The spin population of N in triplet NF from energy bounds alone

NF has a bond of 1.32 Å, with z pointing from N to F. Ĥ is the Coulomb Hamiltonian of 12 electrons (4 more are frozen) in 8 orbitals: 3σ² 4σ² 1π⁴ 5σ² 2π² of Hartree–Fock (ROHF) in cc-pVTZ, and the virtual combination closest to the STO-3G space. Its rounded integrals define a finite-basis problem, not the continuum one. Energies are in mEh, with totals counted from E(ROHF) = −153.827 Eh. The spin-averaged Fock levels are 3σ −1690 (82% on F), 4σ −1030 (60% on N), 1π −732 (94% on F), 5σ −674 (59% on N), 2π −189 (94% on N) and 6σ 459 (64% on N). Percentages are uncertified weights of orbitals on atoms and, below, of vectors in excitations i → a of the ROHF determinant (only the largest are listed).

ψ is the lowest of 96 ³A₂ states (in C₂v), and A is the spin population of N, n↑ − n↓ on that atom for the largest S_z. Operators are projected on these states. Atomic orbitals are the valence STO-3G functions, projected on the active orbitals and Löwdin-orthogonalized. Enclose ⟨A⟩ in ψ from the concavity of the lowest energy of Ĥ + λA, using a sharp floor under the second level and these trial states, found anew at each λ in fixed orbitals: Ritz vectors in the Hartree–Fock determinant's Krylov spaces. Bounds are rounded outwards. Widths are taken from the printed bounds; other table entries, intermediate steps and diagnostics use unrounded values.

As exceptions, the worked example's bounds on ⟨A⟩, its δ, each λ* and ratios quoted in the text come from the printed numbers. The Ritz bound U is rounded up, and Temple's L down.

The ROHF value is 1.88. A's spectrum lies between A₋ = −1 and A₊ = 3. With ψ as a trial state, the lowest ³A₂ level of Ĥ + λ(A − 1.88) obeys E₀(λ) ≤ E₀(0) + λ(⟨A⟩ − 1.88). So ⟨A⟩ is enclosed by a Ritz bound U ≥ E₀(0) and Temple's L = E − σ²/(β − E) ≤ E₀(±λ), where E and σ are a trial state's mean energy and spread. β is the second level (at λ = 0, 88% 1π → 2π) rounded down, and is proved by an untimed Cholesky factorization after lifting the lowest state. λ is in mEh.

Krylov 4 (4 functions) has U = −47.47. At λ = 50, L = −49.171 − 52.268²/(288 + 49.171) ≈ −57.28, so ⟨A⟩ ≥ 1.88 + (−57.28 + 47.47)/50 ≈ 1.68. At λ = −50, L = −48.718 − 35.338²/(378 + 48.718) ≈ −51.65, so ⟨A⟩ ≤ 1.88 + (−47.47 + 51.65)/50 ≈ 1.97.
λ | E | σ | β | L | ⟨A⟩
−200 | −67.26 | 63.4 | 497 | −74.38 | ≤ 2.02
−100 | −52.54 | 41.8 | 421 | −56.22 | ≤ 1.97
−50 | −48.72 | 35.3 | 378 | −51.65 | ≤ 1.97
−20 | −47.65 | 35.6 | 351 | −50.83 | ≤ 2.05
−10 | −47.50 | 36.6 | 342 | −50.95 | ≤ 2.23
0 | −47.47 | 38.1 | 333 | −51.29 | –
10 | −47.56 | 40.0 | 324 | −51.87 | ≥ 1.44
20 | −47.77 | 42.4 | 315 | −52.73 | ≥ 1.61
50 | −49.17 | 52.3 | 288 | −57.28 | ≥ 1.68
100 | −54.59 | 75.3 | 243 | −73.66 | ≥ 1.61
200 | −80.54 | 125 | 149 | −148.45 | ≥ 1.37

Summed over excited states, the uncertified curvature −E₀″(0) is χ = 2×0.445²/402 (80% 1π → 2π) + 2×0.362²/602 (93% 5σ → 6σ) + … ≈ 0.00156. If the uncertainty δ = U − L(0) = 3.82 and χ stayed constant, ±λ would give a width of 2δ/λ + χλ, which is least, 0.22, at λ* = √(7.64/0.00156) ≈ 70. Of the actual 0.29, rounding aside, about 54% comes from the errors of L, 28% from curvature and the rest from the error of U. Upper bounds E cannot replace L: doing so at λ = ±20 would claim [1.8654, 1.8887], and miss the true 1.8593.

For each trial space, trying round λ in a range set by λ*, the excitation gap and A's spread, and with the width in units of 0.0160, the distance from ROHF's 1.8753 to the uncertified true 1.8593:
trial | dimension | ms each | δ | λ* | best λ tried | lower | upper | width
ROHF | 1 | <0.1 | 260 | 580 | 200, −500 | A₋ | 2.7 | 230
Krylov 2 | 2 | 0.1 | 38 | 220 | 100, −200 | 1.26 | 2.18 | 58
Krylov 4 | 4 | 0.2 | 3.8 | 70 | ±50 | 1.68 | 1.97 | 18
Krylov 6 | 6 | 0.3 | 0.93 | 35 | 20, −50 | 1.77 | 1.91 | 8.8
Krylov 8 | 8 | 0.4 | 0.20 | 16 | ±20 | 1.830 | 1.882 | 3.2
Krylov 12 | 12 | 0.5 | 0.0012 | 1.2 | ±1 | 1.8573 | 1.8614 | 0.26

From Krylov 4 to Krylov 12, δ shrinks 3200-fold and the width 71-fold. The ROHF value, 1.875304, is first excluded by Krylov 12, and that proves that correlation in this space lowers ⟨A⟩ by 0.0139 to 0.0181. ⟨A⟩ is positive, as Krylov 2 is the first to prove. Of the uncertified shift, −0.0160, changes of spin occupation (chiefly 1π +0.018, 2π −0.022 and 6σ +0.005) supply −0.0169. The other 0.0009 is off-diagonal, A_pq times the spin density matrix, with its largest terms from 1π–2π (4×0.242×(−0.0427) ≈ −0.041), 4σ–6σ (2×0.202×0.0651 ≈ 0.026) and 3σ–6σ (2×0.284×0.0176 ≈ 0.010).

Varying N–F, with new orbitals but λ kept near its best value above, Krylov 12 gives:
N–F | ROHF value | β − U | δ | λ | lower | upper
1.10 Å | 1.748 | 510 | 4.5×10⁻⁵ | ±0.5 | 1.71818 | 1.71899
1.32 Å | 1.875 | 382 | 0.0012 | ±1 | 1.8573 | 1.8614
1.50 Å | 1.934 | 304 | 0.0069 | ±2 | 1.953 | 1.965
1.80 Å | 1.978 | 202 | 0.053 | ±5 | 2.114 | 2.149
2.10 Å | 1.993 | 140 | 0.35 | ±5 | 2.21 | 2.38

So ⟨A⟩ rises at each step from 1.10 Å to 2.10 Å.